Does a stack of five dielectric layers reflect at every angle up to 45°?

An infinite stack of period 1 has thicknesses d = 0.1, 0.05, 0.1, 0.65 and 0.1 and permittivities ε = 4, 2, 5, 20 and 2.5. Let ν be the period over the vacuum wavelength, and λ = (2πν)². Light that has angle θ in vacuum obeys −(p u′)′ = λ w u, with p = 1 and w = ε − sin²θ for TE waves, or p = 1/ε and w = 1 − sin²θ/ε for TM waves. The first gap runs from ν₁ to ν₂. Is any frequency in it for both polarizations and all θ ≤ 45°?

Bounds are rounded outwards (lower ones down, upper ones up). Percentages come from the printed numbers.

As θ grows w falls, so by min–max every edge rises, and only ν₂ at 0° and ν₁ at 45° matter. At 0° the two polarizations have the same bands, so start there with TE. The edges are the two lowest antiperiodic eigenvalues λⱼ = 1/xⱼ, and by Hadamard's theorem the period's transfer matrix has (2 + tr T)/4 = Π(1 − λxⱼ). A layer with r = d/p, m = wd and φ² = λrm multiplies (u, pu′) by [[cos φ, r sin φ/φ], [−λm sin φ/φ, cos φ]]. The running product T is a power series with exact rational coefficients, shown here cut short and rounded:

through layer | r | m | T₁₁ | T₁₂ | T₂₁ | T₂₂
1 | 0.1 | 0.4 | 1 − 0.02λ + 6.6667×10⁻⁵λ² | 0.1 − 0.00066667λ | −0.4λ + 0.0026667λ² | 1 − 0.02λ + 6.6667×10⁻⁵λ²
2 | 0.05 | 0.1 | 1 − 0.0425λ + 0.00026771λ² | 0.15 − 0.0019583λ | −0.5λ + 0.00575λ² | 1 − 0.0325λ + 0.00019271λ²
3 | 0.1 | 0.5 | 1 − 0.1175λ + 0.0024260λ² | 0.25 − 0.0097917λ | −λ + 0.043667λ² | 1 − 0.1325λ + 0.0027135λ²
4 | 0.65 | 13 | 1 − 4.9925λ + 4.4178λ² | 0.9 − 2.0676λ | −14λ + 24.105λ² | 1 − 7.6075λ + 8.2420λ²
5 | 0.1 | 0.25 | 1 − 6.405λ + 6.8965λ² | 1 − 2.84λ | −14.25λ + 25.529λ² | 1 − 7.845λ + 8.8550λ²

The full, unrounded product has
(2 + tr T)/4 ≈ 1 − 3.5625 λ + 3.937860 λ² − 1.696404 λ³ + 0.3875455 λ⁴ − 0.05486234 λ⁵ + …

The xⱼ are the Green's operator's eigenvalues, all positive, and Newton's identities give its traces sₙ = Σ xⱼⁿ:
s₁ = Σr Σm/4 = 1×14.25/4 = 3.5625
s₂ ≈ 3.5625 s₁ − 3.937860 × 2 ≈ 4.815686
s₃ ≈ 3.5625 s₂ − 3.937860 s₁ + 1.696404 × 3 ≈ 8.216467
s₄ ≈ 3.5625 s₃ − 3.937860 s₂ + 1.696404 s₁ − 0.3875455 × 4 ≈ 14.80092
s₅ ≈ 3.5625 s₄ − 3.937860 s₃ + 1.696404 s₂ − 0.3875455 s₁ + 0.05486234 × 5 ≈ 27.43601

Since x₁ ≤ s₁, ν₁ ≥ 0.0843 (Lyapunov, Krein). The ratio sₙ/sₙ₋₁ bounds x₁ from below, being a weighted mean of the xⱼ. Likewise the roots of (s₃ − xs₂)(s₅ − xs₄) = (s₄ − xs₃)² are Ritz values, and bound x₁ and x₂ from below. From these s₂ to s₅, x² − 2.79109x + 1.68864 ≈ 0, so x₁ ≥ 1.9043 and x₂ ≥ 0.886. Each leaves less of s₅ for the other: x₁⁵ + x₂⁵ ≤ s₅, with x₂ ≤ x₁, gives x₁ ≤ 1.9317 and x₂ ≤ 1.20. The exact traces confirm all four. Without rounding, in terms of ν = 1/(2π√x), and ending at other traces, against a true gap of about 0.041736 (uncertified, from the roots of 2 + tr T):

last trace | ν₁ | ν₂ | share of the gap proved
1 | ≥ 0.0843 | ≥ 0.119 | none
2 | [0.107, 0.137] | ≥ 0.127 | none
3 | [0.1120, 0.1219] | ≥ 0.130 | 19.4%
4 | [0.1136, 0.1179] | [0.135, 0.274] | 41.0%
5 | [0.11451, 0.11534] | [0.145, 0.170] | 71.1%
6 | [0.114761, 0.114838] | [0.1540, 0.1582] | 93.8%
7 | [0.1147865, 0.1147929] | [0.15611, 0.15677] | 99.0%
8 | [0.1147886, 0.1147893] | [0.156461, 0.156562] | 99.8%
9 | [0.1147888, 0.1147890] | [0.156514, 0.156531] | 99.97%

For TM at 45°:

through layer | r | m | T₁₁ | T₁₂ | T₂₁ | T₂₂
1 | 0.4 | 0.0875 | 1 − 0.0175λ + 5.1042×10⁻⁵λ² | 0.4 − 0.0023333λ | −0.0875λ + 0.00051042λ² | 1 − 0.0175λ + 5.1042×10⁻⁵λ²
2 | 0.1 | 0.0375 | 1 − 0.028125λ + 0.00014095λ² | 0.5 − 0.0048958λ | −0.125λ + 0.0013542λ² | 1 − 0.034375λ + 0.00018132λ²
3 | 0.5 | 0.09 | 1 − 0.113125λ + 0.0020040λ² | 1 − 0.037083λ | −0.215λ + 0.0073729λ² | 1 − 0.101875λ + 0.0018173λ²
4 | 13 | 0.63375 | 1 − 7.0275λ + 7.2299λ² | 14 − 23.331λ | −0.84875λ + 1.8349λ² | 1 − 4.855λ + 4.1434λ²
5 | 0.25 | 0.08 | 1 − 7.2497λ + 7.7597λ² | 14.25 − 24.686λ | −0.92875λ + 2.4059λ² | 1 − 5.985λ + 6.0622λ²

The full, unrounded product has
(2 + tr T)/4 ≈ 1 − 3.308672 λ + 3.455477 λ² − 1.412959 λ³ + 0.3067777 λ⁴ − 0.04128706 λ⁵ + …

s₁ = Σr Σm/4 = 14.25×0.92875/4 = 3.308671875
s₂ ≈ 3.308672 s₁ − 3.455477 × 2 ≈ 4.036356
s₃ ≈ 3.308672 s₂ − 3.455477 s₁ + 1.412959 × 3 ≈ 6.160816
s₄ ≈ 3.308672 s₃ − 3.455477 s₂ + 1.412959 s₁ − 0.3067777 × 4 ≈ 9.884491
s₅ ≈ 3.308672 s₄ − 3.455477 s₃ + 1.412959 s₂ − 0.3067777 s₁ + 0.04128706 × 5 ≈ 16.31059

From these s₂ to s₅, x² − 2.54359x + 1.43350 ≈ 0, so x₁ ≥ 1.7007 and x₂ ≥ 0.842. Then x₁ ≤ 1.7387 and x₂ ≤ 1.16. The exact traces confirm all four. Without rounding, in terms of ν = 1/(2π√x), and ending at other traces, against a true gap of about 0.037402:

last trace | ν₁ | ν₂ | share of the gap proved
1 | ≥ 0.0874 | ≥ 0.123 | none
2 | [0.112, 0.145] | ≥ 0.133 | none
3 | [0.117, 0.129] | ≥ 0.135 | 16.0%
4 | [0.1195, 0.1250] | [0.139, 0.295] | 37.4%
5 | [0.1207, 0.1221] | [0.147, 0.174] | 66.6%
6 | [0.12112, 0.12127] | [0.1559, 0.1605] | 92.6%
7 | [0.121173, 0.121187] | [0.15816, 0.15886] | 98.9%
8 | [0.1211781, 0.1211793] | [0.15851, 0.15863] | 99.8%
9 | [0.1211785, 0.1211787] | [0.158571, 0.158587] | 99.97%

So ν₁ at 45° lies in [0.1211785, 0.1211787] for TM, and nine traces likewise put it in [0.11632, 0.11633] for TE, against [0.156514, 0.156531] for ν₂ at 0°. Hence 0.1211787 < ν < 0.156514 is in the gap throughout, which is 85% of the gap proved at 0°.